A particle in a polyiamond of 16 triangles

·· ▲A ·· ·· ·· ▲B
▲C ▼D ▲E ▼F ▲G ▼H
▼I ▲J ▼K ▲L ▼M ▲N
·· ▼O ▲P ·· ·· ··

These equilateral triangles of side 1 are joined along their common edges. Bound the lowest eigenvalue λ₁ of the continuum −∇² with hard walls. How much must be known about the higher levels?

Bounds are rounded outwards (lower ones down, upper ones up), and the tabulated levels μ are rounded down and Ritz values up. Gaps come from the printed bounds.

The area is 4√3, so Faber–Krahn gives λ₁ ≥ 2.622. Along the three lattice directions, chord lengths ℓ are at most (3, 3, 3) in E, J, K and L; (3, 3, 2) in C, D, F, G, I and M; (3, 3, 1) in H and O. Each chord costs at least π²/ℓ², |∇ψ|² is 2/3 of the three squared derivatives' sum, and no triangle, listed or not, has a smaller Σ1/ℓ² than the first, so λ₁ ≥ (2π²/3)(1/9 + 1/9 + 1/9) ≥ 2.193.

Crouzeix–Raviart functions are linear on each triangle and match only at edge midpoints. Their lowest level μ obeys μu = 16u − 4s, where s sums u over the other edges of an edge's two triangles. By Collatz–Wielandt, the largest s/u for any positive u on the 17 inner edges bounds μ from below:

edge | u | s | s/u ≤
AD | 32 | 38 + 64 = 102 | 3.188
BH | 10 | 30 | 3.000
CD | 38 | 32 + 25 + 64 = 121 | 3.185
CI | 25 | 38 + 41 = 79 | 3.160
DE | 64 | 32 + 38 + 57 + 77 = 204 | 3.188
EF | 57 | 64 + 77 + 41 = 182 | 3.193
EK | 77 | 64 + 57 + 67 + 58 = 246 | 3.195
FG | 41 | 57 + 30 + 43 = 130 | 3.171
GH | 30 | 10 + 41 + 43 = 94 | 3.134
GM | 43 | 41 + 30 + 40 + 26 = 137 | 3.187
IJ | 41 | 25 + 67 + 38 = 130 | 3.171
JK | 67 | 77 + 41 + 38 + 58 = 214 | 3.195
JO | 38 | 41 + 67 + 12 = 120 | 3.158
KL | 58 | 77 + 67 + 40 = 184 | 3.173
LM | 40 | 43 + 58 + 26 = 127 | 3.175
MN | 26 | 43 + 40 = 83 | 3.193
OP | 12 | 38 | 3.167

So μ ≥ 16 − 4×246/77 = 248/77, from EK. Liu's bound 1/λ₁ ≤ 1/μ + (0.1893h)² allows for what such functions miss on triangles of side h. With h = 1 it gives λ₁ ≥ 2.887. From above, take a continuous piecewise linear ψ with these values on the lattice with h = 1/2, where dots lie on the wall:

         ·               ·
       ·   ·           ·   ·
     ·   5   ·   ·   ·   1   ·
   ·   9  13  12   9   4   ·
 ·   7  15  18  15   9   ·
   ·   9  13  12   9   4   ·
     ·   5   ·   ·   ·   ·   ·
       ·   1   ·
         ·   ·   ·

With Σψ² = 1938 and Σψψ′ = 4393 over neighbouring pairs, λ₁ ≤ 32(5814 − 4393)/(5814 + 4393) ≤ 4.455. On finer meshes, the same two methods give:

h | edges | μ | lower | upper | gap/upper | time
1/2 | 82 | 3.715 | 3.595 | 4.452 | 19% | 7 ms
1/4 | 356 | 3.883 | 3.849 | 4.124 | 6.7% | 10 ms
1/8 | 1480 | 3.944 | 3.935 | 4.029 | 2.3% | 30 ms
1/16 | 6032 | 3.9666 | 3.964 | 3.998 | 0.85% | 0.2 s (also bounding λ₂ to λ₅)

The finest mesh also proves λ₂ ≥ ρ = 7.29. For a normalized trial state u of energy Λ < ρ and a field σ with div σ = −Λu, let η² = ∫|σ − ∇u|². Lehmann–Goerisch gives 1/λ₁ ≤ 1/Λ + ρη²/(Λ²(ρ − Λ)).

degree | triangles | η² | lower | upper Λ | gap/upper | time
2 | 64 | 0.054 | 3.90 | 4.021 | 3.0% | 8 ms
4 | 64 | 0.0125 | 3.961 | 3.989 | 0.70% | 10 ms
2 | 144, graded | 0.0100 | 3.967 | 3.98996 | 0.58% | 20 ms
4 | 224, graded | 6.2×10⁻⁵ | 3.98064 | 3.980783 | 0.0036% | 30 ms

Keep degree 4 without grading, whose lowest Ritz values are 3.989, 7.331, 11.18 and 13.13. With n states, ρ must bound level n + 1 and exceed the n-th of these.

n | source of ρ | ρ | λ₁ ≥ | gap/3.989
1 | two equal discs (Krahn–Szegő) | 5.24 | 3.936 | 1.3%
1 | h = 1/2 | 6.41 | 3.955 | 0.85%
1 | h = 1/4 | 7.05 | 3.959 | 0.75%
1 | h = 1/16 | 7.29 | 3.961 | 0.70%
2 | h = 1/16 | 11.0 | 3.969 | 0.50%
4 | h = 1/16 | 15.1 | 3.971 | 0.45%